Free fermions in disguise: an open chain of nine spins with multi-spin terms

Each site has a spin ½ with Pauli matrices X, Y, Z, and a string is a product of these. Enclose the lowest eigenvalue E₀ of
  (a) H = −X₁ − Z₁X₂ − Z₁Z₂X₃ − Z₁Z₂Z₃X₄ − Z₄X₅ − Z₅X₆ − Z₅Z₆X₇ − Z₆Z₇X₈ − Z₇Z₈X₉
  (b) H = −2X₁ − Z₁X₂ − Z₁Z₂X₃ − 2Z₁Z₂Z₃X₄ − 2Z₄X₅ − Z₅X₆ − Z₅Z₆X₇ − 2Z₆Z₇X₈ − Z₇Z₈X₉
  (c) H = −X₁ − 2Z₁X₂ − Z₁Z₂X₃ − Z₁Z₂Z₃X₄ − 2Z₄X₅ − 2Z₅X₆ − Z₅Z₆X₇ − 2Z₆Z₇X₈ − 2Z₇Z₈X₉
  (d) H = −X₁ − 3Z₁X₂ − 2Z₁Z₂X₃ − 2Z₁Z₂Z₃X₄ − Z₄X₅ − 3Z₅X₆ − 3Z₅Z₆X₇ − Z₆Z₇X₈ − Z₇Z₈X₉

Bounds, including intermediate ones, are rounded outwards (lower ones down, upper ones up). Percentages come from the rounded numbers as printed.

(a) A sum Σ aP of mutually anticommuting strings squares to Σ a², so it is at least −√(Σ a²). Splitting the terms into such groups,
  −X₁ − Z₁X₂ − Z₁Z₂X₃ − Z₁Z₂Z₃X₄ ≥ −√(1 + 1 + 1 + 1) = −2
  −Z₄X₅ − Z₅X₆ ≥ −√(1 + 1) = −√2
  −Z₅Z₆X₇ − Z₆Z₇X₈ − Z₇Z₈X₉ ≥ −√(1 + 1 + 1) = −√3
and E₀ ≥ −2 − √2 − √3 ≥ −5.1463.

Among earlier terms, the j-th anticommutes with just those from number k on, where k = 1, 1, 1, 4, 5, 5, 6, 7 for j = 2 to 9. As k never falls, the anticommutation graph is a unit interval graph, with no claw and no chordless cycle beyond triangles. By the theorem of Fendley and of Elman, Chapman and Flammia, the levels are then all the sums Σ ±ε, where the 1/ε² are the roots of Q(u), the sum over commuting subsets of terms of Π(−u·coefficient²). Let Qⱼ be Q for the first j terms. A subset either omits the j-th term or omits its neighbours. From Q₀ = 1,
  Q₁ = Q₀ − uQ₀ = 1 − u
  Q₂ = Q₁ − uQ₀ = 1 − 2u
  Q₃ = Q₂ − uQ₀ = 1 − 3u
  Q₄ = Q₃ − uQ₀ = 1 − 4u
  Q₅ = Q₄ − uQ₃ = 1 − 5u + 3u²
  Q₆ = Q₅ − uQ₄ = 1 − 6u + 7u²
  Q₇ = Q₆ − uQ₄ = 1 − 7u + 11u²
  Q₈ = Q₇ − uQ₅ = 1 − 8u + 16u² − 3u³
  Q₉ = Q₈ − uQ₆ = 1 − 9u + 22u² − 10u³
So x = ε² is a root of x³ − 9x² + 22x − 10 = (x − 5)(x² − 4x + 2):
  ε² = 5, so ε = √5
  ε² = 2 − √2, so 0.765 < ε < 0.766
  ε² = 2 + √2, so 1.847 < ε < 1.848

Hence E₀ ≥ −0.766 − 1.848 − √5 = −1307/500 − √5 ≥ −4.851 and E₀ ≤ −4.848, with a gap of at least 1.53 to the next distinct level. Numerically (uncertified) E₀ ≈ −4.8492, so the first bound was 6.1% too low.

(b) Grouping the terms,
  −2X₁ − Z₁X₂ − Z₁Z₂X₃ − 2Z₁Z₂Z₃X₄ ≥ −√(4 + 1 + 1 + 4) = −√10
  −2Z₄X₅ − Z₅X₆ ≥ −√(4 + 1) = −√5
  −Z₅Z₆X₇ − 2Z₆Z₇X₈ − Z₇Z₈X₉ ≥ −√(1 + 4 + 1) = −√6
and E₀ ≥ −√5 − √6 − √10 ≥ −7.8479.

From Q₀ = 1,
  Q₁ = Q₀ − 4uQ₀ = 1 − 4u
  Q₂ = Q₁ − uQ₀ = 1 − 5u
  Q₃ = Q₂ − uQ₀ = 1 − 6u
  Q₄ = Q₃ − 4uQ₀ = 1 − 10u
  Q₅ = Q₄ − 4uQ₃ = 1 − 14u + 24u²
  Q₆ = Q₅ − uQ₄ = 1 − 15u + 34u²
  Q₇ = Q₆ − uQ₄ = 1 − 16u + 44u²
  Q₈ = Q₇ − 4uQ₅ = 1 − 20u + 100u² − 96u³
  Q₉ = Q₈ − uQ₆ = 1 − 21u + 115u² − 130u³
So x = ε² is a root of x³ − 21x² + 115x − 130:
  1.23 < ε < 1.24, where it goes from about −0.62 to 0.81
  2.57 < ε < 2.58, where it goes from about 1.6 to −0.045
  3.58 < ε < 3.59, where it goes from about −0.35 to 4.7

Hence E₀ ≥ −1.24 − 2.58 − 3.59 = −7.41 and E₀ ≤ −7.380, with a gap of at least 2.46 to the next distinct level. Numerically E₀ ≈ −7.3948, so the first bound was 6.1% too low.

(c) Grouping the terms,
  −X₁ − 2Z₁X₂ − Z₁Z₂X₃ − Z₁Z₂Z₃X₄ ≥ −√(1 + 4 + 1 + 1) = −√7
  −2Z₄X₅ − 2Z₅X₆ ≥ −√(4 + 4) = −2√2
  −Z₅Z₆X₇ − 2Z₆Z₇X₈ − 2Z₇Z₈X₉ ≥ −√(1 + 4 + 4) = −3
and E₀ ≥ −3 − 2√2 − √7 ≥ −8.4742.

From Q₀ = 1,
  Q₁ = Q₀ − uQ₀ = 1 − u
  Q₂ = Q₁ − 4uQ₀ = 1 − 5u
  Q₃ = Q₂ − uQ₀ = 1 − 6u
  Q₄ = Q₃ − uQ₀ = 1 − 7u
  Q₅ = Q₄ − 4uQ₃ = 1 − 11u + 24u²
  Q₆ = Q₅ − 4uQ₄ = 1 − 15u + 52u²
  Q₇ = Q₆ − uQ₄ = 1 − 16u + 59u²
  Q₈ = Q₇ − 4uQ₅ = 1 − 20u + 103u² − 96u³
  Q₉ = Q₈ − 4uQ₆ = 1 − 24u + 163u² − 304u³
So x = ε² is a root of x³ − 24x² + 163x − 304:
  1.75 < ε < 1.76, where it goes from about −1.2 to 0.35
  2.67 < ε < 2.68, where it goes from about 0.60 to −0.84
  3.7 < ε < 3.71, where it goes from about −4.8 to 0.35

Hence E₀ ≥ −1.76 − 2.68 − 3.71 = −8.15 and E₀ ≤ −8.120, with a gap of at least 3.5 to the next distinct level. Numerically E₀ ≈ −8.1412, so the first bound was 4.1% too low.

(d) Grouping the terms,
  −X₁ − 3Z₁X₂ − 2Z₁Z₂X₃ − 2Z₁Z₂Z₃X₄ ≥ −√(1 + 9 + 4 + 4) = −3√2
  −Z₄X₅ − 3Z₅X₆ − 3Z₅Z₆X₇ ≥ −√(1 + 9 + 9) = −√19
  −Z₆Z₇X₈ − Z₇Z₈X₉ ≥ −√(1 + 1) = −√2
and E₀ ≥ −4√2 − √19 ≥ −10.0158.

From Q₀ = 1,
  Q₁ = Q₀ − uQ₀ = 1 − u
  Q₂ = Q₁ − 9uQ₀ = 1 − 10u
  Q₃ = Q₂ − 4uQ₀ = 1 − 14u
  Q₄ = Q₃ − 4uQ₀ = 1 − 18u
  Q₅ = Q₄ − uQ₃ = 1 − 19u + 14u²
  Q₆ = Q₅ − 9uQ₄ = 1 − 28u + 176u²
  Q₇ = Q₆ − 9uQ₄ = 1 − 37u + 338u²
  Q₈ = Q₇ − uQ₅ = 1 − 38u + 357u² − 14u³
  Q₉ = Q₈ − uQ₆ = 1 − 39u + 385u² − 190u³
So x = ε² is a root of x³ − 39x² + 385x − 190:
  0.72 < ε < 0.73, where it goes from about −0.76 to 4.2
  4.11 < ε < 4.12, where it goes from about 5.1 to −1.1
  4.63 < ε < 4.64, where it goes from about −7.8 to 0.95

Hence E₀ ≥ −0.73 − 4.12 − 4.64 = −9.49 and E₀ ≤ −9.460, with a gap of at least 1.44 to the next distinct level. Numerically E₀ ≈ −9.4787, so the first bound was 5.7% too low.